Moments of a positive wave function for a quadratic-plus-sextic potential in four dimensions

(a) A particle in four dimensions has H = −∇² + V with V = r⁶/4 − 10r² (ħ²/2m = 1). E₀ is its lowest energy. Enclose E₀ by the method of Handy and Bessis, with no trial state.
(b) As in (a), with V = 4r⁶ − 10r².

Bounds are rounded outwards (lower ones down, upper ones up). Gaps and percentages come from the rounded numbers as printed.

(a) The ground state has no node, so work among radial states. Here ∇²ψ = ψ″ + 3ψ′/r, with weight r³.

The lowest eigenfunction ψ is positive, so μₙ = (r²ⁿ e^(−r⁴/8), ψ) are moments of a positive measure; set μ₀ = 1. Moving H onto the test function gives Eμₙ = (H(r²ⁿ e^(−r⁴/8)), ψ), which fixes each next moment.

Eμ₀ = −7μ₁ gives μ₁ = −E/7. Now μ₁ ≥ 0, that is E ≤ 0.

Eμ₁ = −8μ₀ − 5μ₂ gives μ₂ = (E² − 56)/35. By Cauchy–Schwarz, μ₀μ₂ − μ₁² ≥ 0, that is E² − 196 ≥ 0. Its real zeros are near −14.000 and 14.0. It is negative on [−13.9, 0], so E₀ < −13.9.

Eμ₂ = −24μ₁ − 3μ₃ gives μ₃ = (176E − E³)/105. By Cauchy–Schwarz, μ₁μ₃ − μ₂² ≥ 0, that is E⁴ − 272E² − 4704 ≥ 0. Its real zeros are near −16.980 and 17.0. It is negative on [−16.9, −13.9], so E₀ < −16.9.

Eμ₃ = −48μ₂ − μ₄ gives μ₄ = (E⁴ − 320E² + 8064)/105. By Cauchy–Schwarz, μ₂μ₄ − μ₃² ≥ 0, that is E⁶ − 388E⁴ + 23488E² − 677376 ≥ 0. Its real zeros are near −17.9303 and 17.9. It is negative on [−17.93, −16.9], so E₀ < −17.93.

Eμ₄ = μ₅ − 80μ₃ gives μ₅ = (E⁵ − 400E³ + 22144E)/105. It must be positive. Its real zeros are near −18.2654, −8.15, 0, 8.15 and 18.3. It is negative for E ≤ −18.27, so E₀ > −18.27.

So −18.27 ≤ E₀ ≤ −17.93, a gap of 5.4% of the zero-point energy (6.31). Numerically (uncertified) E₀ ≈ −18.038. On the same scale the lower bound misses it by 3.7%, and the upper bounds 0.00, −13.90, −16.90 and −17.93 by 286%, 66%, 18% and 1.7%.

(b) The lowest eigenfunction ψ is positive, so μₙ = (r²ⁿ e^(−r⁴/2), ψ) are moments of a positive measure; set μ₀ = 1. Moving H onto the test function gives Eμₙ = (H(r²ⁿ e^(−r⁴/2)), ψ), which fixes each next moment.

Eμ₀ = 2μ₁ gives μ₁ = E/2. Now μ₁ ≥ 0, that is E ≥ 0.

Eμ₁ = 10μ₂ − 8μ₀ gives μ₂ = (E² + 16)/20. By Cauchy–Schwarz, μ₀μ₂ − μ₁² ≥ 0, that is 4 − E² ≥ 0. Its real zeros are near −2.00 and 2.0000. It is negative for E ≥ 2.01, so E₀ < 2.01.

Eμ₂ = 18μ₃ − 24μ₁ gives μ₃ = (E³ + 256E)/360. By Cauchy–Schwarz, μ₁μ₃ − μ₂² ≥ 0, that is −E⁴ + 248E² − 576 ≥ 0. Its real zeros are near −15.7, −1.53, 1.5313 and 15.7. It is negative on [0, 1.53], so E₀ > 1.53.

Eμ₃ = 26μ₄ − 48μ₂ gives μ₄ = (E⁴ + 1120E² + 13824)/9360. By Cauchy–Schwarz, μ₂μ₄ − μ₃² ≥ 0, that is −E⁶ + 892E⁴ − 141568E² + 497664 ≥ 0. Its real zeros are near −26.2, −14.2, −1.90, 1.8965, 14.2 and 26.2. It is negative on [1.9, 2.01], so E₀ < 1.9.

So 1.53 ≤ E₀ ≤ 1.90, a gap of 4.7% of the zero-point energy (7.80). Numerically (uncertified) E₀ ≈ 1.719. On the same scale the lower bounds 0.00 and 1.53 miss it by 22% and 2.4%, and the upper bounds 2.01 and 1.90 by 3.7% and 2.3%.